Which of these steps are valid? Checking proposed lower bounds for the ²D° energy of Ca¹³⁺

In Ca¹³⁺, N = 7 electrons move around a fixed nucleus of charge Z = 20. In atomic units their nonrelativistic Hamiltonian is H = Σ h_i + Σ 1/r_ij, with h = −½∇² − Z/r and the second sum over the 21 pairs. We bound E, the lowest energy with total spin S = 1/2, orbital angular momentum L = 2 and odd parity, in the continuum and not just in a basis set. H conserves those and the z components of S and L, so we fix them all. States and levels of H always mean those of this sector. Working is shown rounded, but the final bounds have been verified in interval arithmetic from the exact integrals. Bounds on E are rounded outwards, and other bounds may be too. Some working uses unrounded values, so its last digits may not match, and a number printed as zero may only be small.

Shells and pairs
The levels of h are −Z²/2n², which is −200 for the K shell (1s) and −50 for the L shell (2s and 2p). Call everything orthogonal to them external, or X. There h ≥ −Z²/18 = −22.2. The lowest occupation of the shells is K²L⁵, with a one-electron energy of −(13/8)Z² = −650. Its only ²D° term comes from the configuration 1s² 2s² 2p³. Call it Φ. Here are the hydrogenic pair states, with the mean number of pairs that Φ has in each.
pair | number | ⟨r₁₂⟩ | ⟨1/r₁₂⟩
1s² ¹S | 1 | 0.1094 | 12.50
1s2s ¹S | 1 | 0.3085 | 4.636
1s2s ³S | 3 | 0.3131 | 3.759
1s2p ¹P° | 3/2 | 0.2554 | 5.197
1s2p ³P° | 9/2 | 0.2691 | 4.515
2s² ¹S | 1 | 0.4232 | 3.008
2s2p ¹P° | 3/2 | 0.3363 | 3.828
2s2p ³P° | 9/2 | 0.4453 | 2.656
2p² ¹S | 0 | 0.3416 | 4.336
2p² ³P | 3/2 | 0.3609 | 3.281
2p² ¹D | 3/2 | 0.3532 | 3.703
The pairs 2s² ¹S and 2p² ¹S have the same symmetry. The element between them is 0.09438 for r₁₂.

The upper bound
Summed over the pairs, the repulsion is 12.50 + 4.636 + 3·3.759 + (3/2)·5.197 + (9/2)·4.515 + 3.008 + (3/2)·3.828 + (9/2)·2.656 + (3/2)·3.281 + (3/2)·3.703 = 87.7, so the hydrogenic state has the energy −562.3. With Z − q in place of Z in its orbitals, it has −(13/8)(Z² − q²) + 4.385(Z − q). That is least at q = 1.35, and gives E ≤ −565.2. Hydrogenic orbitals with the separate charges 19.7 for 1s, 18.3 for 2s and 17 for 2p, made orthogonal in order of n, give E ≤ −567.0.

A valid lower bound to start from
Bazley's inequality says that 1/r₁₂ ≥ Π(Π r₁₂ Π)⁻¹Π for any projector Π on pair states. For each pair we may choose Π according to where the other electrons are, since that commutes with everything that acts on the pair. Take Π to project on the KK, KL or LL pair states, whichever makes the number of K electrons 2. The resulting Hamiltonian conserves the occupation of the shells. With two K electrons, each pair within the K and L shells keeps a repulsion of 1/⟨r₁₂⟩. The exception is 2s² ¹S with 2p² ¹S, whose 2 × 2 matrix has to be inverted. That gives them 2.518 and 3.120, with −0.6957 between them. All other pairs keep nothing.

Φ keeps a repulsion of 9.143 + 3.241 + 3·3.194 + (3/2)·3.915 + (9/2)·3.716 + 2.518 + (3/2)·2.973 + (9/2)·2.246 + (3/2)·2.771 + (3/2)·2.831 = 70.0, which gives an energy of −580.0. Each other occupation that occurs in the sector has a floor under its energy.
occupation | one-electron energy ≥ | lowest term | repulsion kept | floor
K²L⁴X | −622.2 | 1s² 2s² 2p² with 1s² 2p⁴ ³P | 52.0 | −570.2
K²L³X² | −594.4 | 1s² 2s² 2p with 1s² 2p³ ²P° | 36.8 | −557.7
Of the remaining occupations that symmetry doesn't rule out, K²L²X³ has the lowest floor, −542.3.
So −580.0 ≤ E ≤ −567.0. Here, as exercises, are some proposals for other steps that a proof might take. We set them knowing the answers, and any of them may be wrong on purpose. An operator inequality has to hold in every state, so one test function can refute it, but only an argument can confirm it.

Proposal 1
Let each K electron screen the others like a point charge of 0.6. That is, for a pair with exactly one electron in the 1s orbital, take the mean of 1/r₁₂ to be at least 0.6 times the other electron's mean of 1/r.
Check: An L electron has ⟨1/r⟩ = Z/4. So the KL pairs of Φ would need a repulsion of at least 30.0, and have 4.636 + 3·3.759 + (3/2)·5.197 + (9/2)·4.515 = 44.0. So it holds in Φ. But it is false as an inequality, since an electron close to the nucleus has any large 1/r, while the potential of the 1s cloud never exceeds 20.

Proposal 2
Give both ψ = 1s2p ¹P° and the excited pair ψ′ = 1s3p ¹P° some repulsion, with 1/r₁₂ ≥ 3.44|ψ⟩⟨ψ| + 1.4|ψ′⟩⟨ψ′|.
Check: The mean distances are 0.2554 and 0.6291, whose inverses are 3.92 and 1.59, so each term would be valid alone. But the two states have the same symmetry, and r₁₂ has an element of size 0.0886 between them. The sum is valid exactly if the 2 × 2 matrix of r₁₂ is at most diag(1/3.44, 1/1.4). The diagonal margins are 0.0353 and 0.0852, and their geometric mean, 0.0548, has to be at least that element. So the step is false. The second coefficient would have to come down to 1/(0.6291 + 0.0886²/0.0353) = 1.17.

Proposal 3
Turn a pair term into a one-electron term. If there are n L electrons, the number of pairs among them is at least 4n − 10.
Check: There are n(n − 1)/2 pairs. In Φ that is 10, against 10. Completing the square for any real n would need the constant 4.5²/2 = 10.125. But n is a whole number, and 4n − n(n − 1)/2 is then at most 10, which it reaches at n = 4. So the step is valid.

Proposal 4
Replace the repulsion by a simpler function, with 1/r₁₂ ≥ 6.8 − 9.1r₁₂.
Check: The function 1/r + 9.1r is least at r = 1/√9.1 = 0.331, where it is 6.03. That has to be at least 6.8, so the step is false. Summed over the pairs of Φ, the right side has the mean 21·6.8 − 9.1·6.95 = 79.5, against the 70.0 that Bazley's inequality keeps.

Proposal 5
Use Onsager's inequality, Σ 1/r_ij ≥ Σ (w∗σ)(r_i) − ½∫σ(w∗σ) − Nw(0)/2 for any charge σ, with w(r) = (1 − exp(−r²/0.19²))/r.
Check: This w is at most 1/r. The argument also needs the w-energy of the electrons minus σ to be nonnegative, so the Fourier transform of w must be nonnegative. That would make w largest at 0. But w(0) = 0, and two opposite unit charges a distance 0.19 apart have the energy w(0) − w(0.19) = −3.33. So the argument is false.

Proposal 6
Sharpen Bazley's inequality for the KL and LL pairs of Φ, by letting a pair that leaves its shells attract with strength κ = 4.9. Those pairs now lose Δ = 14.3 of their repulsion, and the parts of ψ/r₁₂ that leave their shells have a total squared norm of σ² = 139. The Schur complement cuts the loss to 1/(1/Δ + κ/σ²) = 9.50. Since −570.2 − κ is still high enough, E ≥ −575.2.
Check: The inequality for each pair is right. But a state pays κ once for every pair whose removal leaves the same shells as removing one of those pairs from K²L⁵. The lowest floor after paying is that of K²L⁴X, which has six such pairs, and falls to −570.2 − 6·4.9 = −599.6. So the step is unproved, and that floor is all that it gives.